Building Bazley's bound for ¹A₁, ³B₂ and ³A₁ in He₂H₂⁴⁺ (R × 2R rectangle, R = 1.5 bohr)

Two electrons move in the continuum around fixed nuclei: He(1), He(2), H(1) and H(2) go round a rectangle, whose side He(1)–He(2) is R and whose side He(2)–H(1) is 2R, where R = 1.5. In atomic units Ĥ = h₁ + h₂ + 1/r₁₂, with h = −∇²/2 − 2/r_He(1) − 2/r_He(2) − 1/r_H(1) − 1/r_H(2). Energies omit the nuclear repulsion, 1/1.5 + 4/1.5 + 2·2/3 + 2·2/3.354 ≈ 5.859. The point group is C2v, with He(1) at (0, −0.75, −1.00), He(2) at (0, 0.75, −1.00), H(1) at (0, 0.75, 2.00) and H(2) at (0, −0.75, 2.00). In each of the sectors ¹A₁ (totally symmetric), ³B₂ (transforming like y) and ³A₁, the levels are E₀ ≤ E₁ ≤ …, with each multiplet counted once. Which configurations carry the lower bound on E₀?

Bounds are rounded outwards (lower ones down, upper ones up). Gaps and percentages come from the printed numbers.

The states of h below −0.839 are counted by the eigenvalues above 1 of its Birman–Schwinger kernel. Expanding that in 2024 Sturmians, with a bound on the rest, shows that eigenvalue number 29 is at most 0.988, so there are only 28: 12×a₁ + 7×b₂ + 6×b₁ + 3×a₂. Gaussian orbitals |i⟩ approximate those, and 3×b₂ + 2×b₁ + 4×a₁ + a₂ more, marked °, allow for correlation. Bounds on their residuals prove h ≥ Σ eᵢ|i⟩⟨i| − 0.839(1 − P), where P projects on all 38. These are the main ones used below, with their radius about the centre of charge, their mean inverse distance from each kind of centre (which shows where they sit) and their e:

orbital | √⟨r²⟩ | ⟨1/r_He(1)⟩ | ⟨1/r_H(1)⟩ | e
1a₁ | 1.36 | 1.39 | 0.32 | −4.298
1b₂ | 1.51 | 1.43 | 0.32 | −3.452
2a₁ | 1.97 | 0.43 | 0.87 | −2.637
3a₁ | 2.1 | 0.59 | 0.56 | −2.095
2b₂ | 2.3 | 0.41 | 0.69 | −1.912
4a₁ | 2.6 | 0.55 | 0.32 | −1.800
5a₁ | 2.4 | 0.62 | 0.33 | −1.616
3b₂ | 3.1 | 0.49 | 0.32 | −1.469
6a₁ | 3.1 | 0.37 | 0.38 | −1.388
8a₁ | 4.0 | 0.34 | 0.35 | −1.144
10a₁ | 4.5 | 0.31 | 0.24 | −1.022
13a₁° | 3.2 | 0.60 | 0.48 | −0.614
15a₁° | 3.1 | 0.66 | 0.56 | −0.492
16a₁° | 2.9 | 1.21 | 0.30 | −0.339
10b₂° | 3.0 | 1.11 | 0.28 | −0.229

Without repulsion a configuration has its bare energy, the sum of its e. A state with an electron outside P is only known to lie above −4.298 − 0.839 = −5.137, a ceiling on every bound from these orbitals. Bazley's projection restores part of the repulsion: by Cauchy–Schwarz, 1/r₁₂ is at least the operator that is (Q r₁₂ Q)⁻¹ on a set Q of configurations and 0 elsewhere, so that replacement lowers every level. A bound is set either by an eigenvalue of the matrix inside Q or by something left outside. Q starts from the lowest configuration. Each later step adds the lowest one outside if that holds the bound down, and otherwise the one that gains most at that step. The first few give a certificate: with their bare energies D on a diagonal and a rounded matrix M ≥ Q r₁₂ Q, completing squares in D + M⁻¹ − x leaves as many negative ones as there are eigenvalues below x. That is done with the exact M⁻¹ and shown rounded, without terms under 0.0005, and rounding M and x can leave it a little below the table's row for the same configurations. The conclusions use each table's last row, and not these short certificates.

¹A₁ has 16·17/2 (a₁⊗a₁) + 10·11/2 (b₂⊗b₂) + 8·9/2 (b₁⊗b₁) + 4·5/2 (a₂⊗a₂) = 237 configurations. From above, 256 correlated Gaussians give −7.6243, which leaves 0.9717 to recover from bare (1a₁)².

added to Q | its bare energy | bound set by | E₀ ≥ | recovered
(1a₁)² | −4.298 − 4.298 = −8.596 | Q's matrix | −7.794 | 82.5%
(1b₂)² | −3.452 − 3.452 = −6.904 | Q's matrix | −7.761 | 85.9%
1a₁ 4a₁ | −4.298 − 1.800 = −6.098 | Q's matrix | −7.745 | 87.6%
1a₁ 16a₁° | −4.298 − 0.339 = −4.637 | Q's matrix | −7.739 | 88.2%
1a₁ 10a₁ | −4.298 − 1.022 = −5.320 | Q's matrix | −7.732 | 88.9%
1a₁ 2a₁ | −4.298 − 2.637 = −6.935 | Q's matrix | −7.729 | 89.2%
1a₁ 13a₁° | −4.298 − 0.614 = −4.912 | Q's matrix | −7.726 | 89.5%
all 237 |  | Q's matrix | −7.685 | 93.8%

For the first three, with x = −7.746:

rows of M | rows of M⁻¹, to four decimals | diagonal of D + M⁻¹ − x
1.247  −0.359  −0.288 | 0.8825  0.2060  0.0919 | 0.0325
−0.359  1.472  0.148 | 0.2060  0.7316  −0.0201 | 1.5736
−0.288  0.148  2.433 | 0.0919  −0.0201  0.4231 | 2.0711

The quadratic form is about 2.071(v₃ + 0.044v₁ − 0.010v₂)² + 1.573(v₂ + 0.131v₁)² + 0.0012v₁². Outside Q nothing is below 1a₁ 2a₁ at −6.935, so E₀ ≥ −7.746, against the table's −7.745.

³B₂ has 16·10 (a₁⊗b₂) + 8·4 (b₁⊗a₂) = 192 configurations. From above, 256 correlated Gaussians give −7.0886, which leaves 0.6614 to recover from bare 1a₁ 1b₂.

added to Q | its bare energy | bound set by | E₀ ≥ | recovered
1a₁ 1b₂ | −4.298 − 3.452 = −7.750 | Q's matrix | −7.173 | 87.2%
1b₂ 4a₁ | −3.452 − 1.800 = −5.252 | Q's matrix | −7.164 | 88.6%
1b₂ 5a₁ | −3.452 − 1.616 = −5.068 | Q's matrix | −7.160 | 89.2%
1a₁ 3b₂ | −4.298 − 1.469 = −5.767 | Q's matrix | −7.157 | 89.7%
1a₁ 10b₂° | −4.298 − 0.229 = −4.527 | Q's matrix | −7.154 | 90.1%
1b₂ 15a₁° | −3.452 − 0.492 = −3.944 | Q's matrix | −7.152 | 90.4%
1b₂ 13a₁° | −3.452 − 0.614 = −4.066 | Q's matrix | −7.149 | 90.9%
all 192 |  | Q's matrix | −7.126 | 94.3%

For the first three, with x = −7.161:

rows of M | rows of M⁻¹, to four decimals | diagonal of D + M⁻¹ − x
1.733  −0.288  −0.187 | 0.5930  0.0663  0.0454 | 0.0040
−0.288  2.573  0.002 | 0.0663  0.3961  0.0048 | 2.3051
−0.187  0.002  2.438 | 0.0454  0.0048  0.4137 | 2.5067

The quadratic form is about 2.507(v₃ + 0.018v₁ + 0.002v₂)² + 2.305(v₂ + 0.029v₁)² + 0.0012v₁². Outside Q nothing is below 1a₁ 2b₂ at −6.210, so E₀ ≥ −7.161, against the table's −7.160.

³A₁ has 16·15/2 (a₁⊗a₁) + 10·9/2 (b₂⊗b₂) + 8·7/2 (b₁⊗b₁) + 4·3/2 (a₂⊗a₂) = 199 configurations. From above, 256 correlated Gaussians give −6.5321, which leaves 0.4029 to recover from bare 1a₁ 2a₁.

added to Q | its bare energy | bound set by | E₀ ≥ | recovered
1a₁ 2a₁ | −4.298 − 2.637 = −6.935 | Q's matrix | −6.572 | 90.1%
1a₁ 3a₁ | −4.298 − 2.095 = −6.393 | Q's matrix | −6.567 | 91.3%
2a₁ 3a₁ | −2.637 − 2.095 = −4.732 | Q's matrix | −6.562 | 92.6%
1a₁ 6a₁ | −4.298 − 1.388 = −5.686 | Q's matrix | −6.560 | 93.1%
1b₂ 2b₂ | −3.452 − 1.912 = −5.364 | Q's matrix | −6.558 | 93.6%
1a₁ 5a₁ | −4.298 − 1.616 = −5.914 | Q's matrix | −6.557 | 93.8%
2a₁ 8a₁ | −2.637 − 1.144 = −3.781 | Q's matrix | −6.557 | 93.8%
all 199 |  | Q's matrix | −6.551 | 95.3%

For the first three, with x = −6.565:

rows of M | rows of M⁻¹, to four decimals | diagonal of D + M⁻¹ − x
2.77  −0.58  −0.35 | 0.3858  0.0935  0.0416 | 0.0158
−0.58  2.35  0.10 | 0.0935  0.4488  −0.0040 | 0.6208
−0.35  0.10  3.02 | 0.0416  −0.0040  0.3361 | 2.1691

The quadratic form is about 2.169(v₃ + 0.019v₁ − 0.002v₂)² + 0.621(v₂ + 0.151v₁)² + 0.0009v₁². Outside Q nothing is below 1a₁ 4a₁ at −6.098, so E₀ ≥ −6.565, against the table's −6.562.

Taking out of the full Q every configuration with an orbital of one symmetry lowers the bounds by:

orbitals | ¹A₁ | ³B₂ | ³A₁
a₁ | 0.911 (to bare (1a₁)²) | 0.624 (to bare 1a₁ 1b₂) | 0.384 (to bare 1a₁ 2a₁)
b₂ | 0.042 | 0.624 (to bare 1a₁ 1b₂) | 0.002
b₁ | 0.010 | 0.002 | 0.001
a₂ | 0.002 | 0.002 | under 0.001

The full bounds took 41 s. In the vector that attains each (uncertified), the slack comes from the projected repulsion and from replacing h by e. Those two parts reach from the unrounded bound up to that vector's own true energy, and so need not add up to the gap to the Gaussians' upper bound. That gap is also given relative to the ionization energy (the ion's ground energy, from a separate trial function, less this level's upper bound: −4.286 + 7.624 = 3.338 for ¹A₁, −4.286 + 7.088 = 2.802 for ³B₂, −4.286 + 6.532 = 2.246 for ³A₁).

sector | leading weights | true − projected repulsion | ⟨h₁ + h₂⟩ − bare | gap
¹A₁ | (1a₁)² 0.965, (1b₂)² 0.024, 1a₁ 4a₁ 0.0049 | 0.8850 − 0.8414 = 0.0436 | 0.0249 | 0.0607 (1.8%)
³B₂ | 1a₁ 1b₂ 0.994, 1b₂ 4a₁ 0.0013, 1a₁ 3b₂ 0.00094 | 0.6195 − 0.6110 = 0.0085 | 0.0296 | 0.0374 (1.3%)
³A₁ | 1a₁ 2a₁ 0.971, 1a₁ 3a₁ 0.025, 1a₁ 6a₁ 0.0010 | 0.3680 − 0.3656 = 0.0024 | 0.0168 | 0.0189 (0.84%)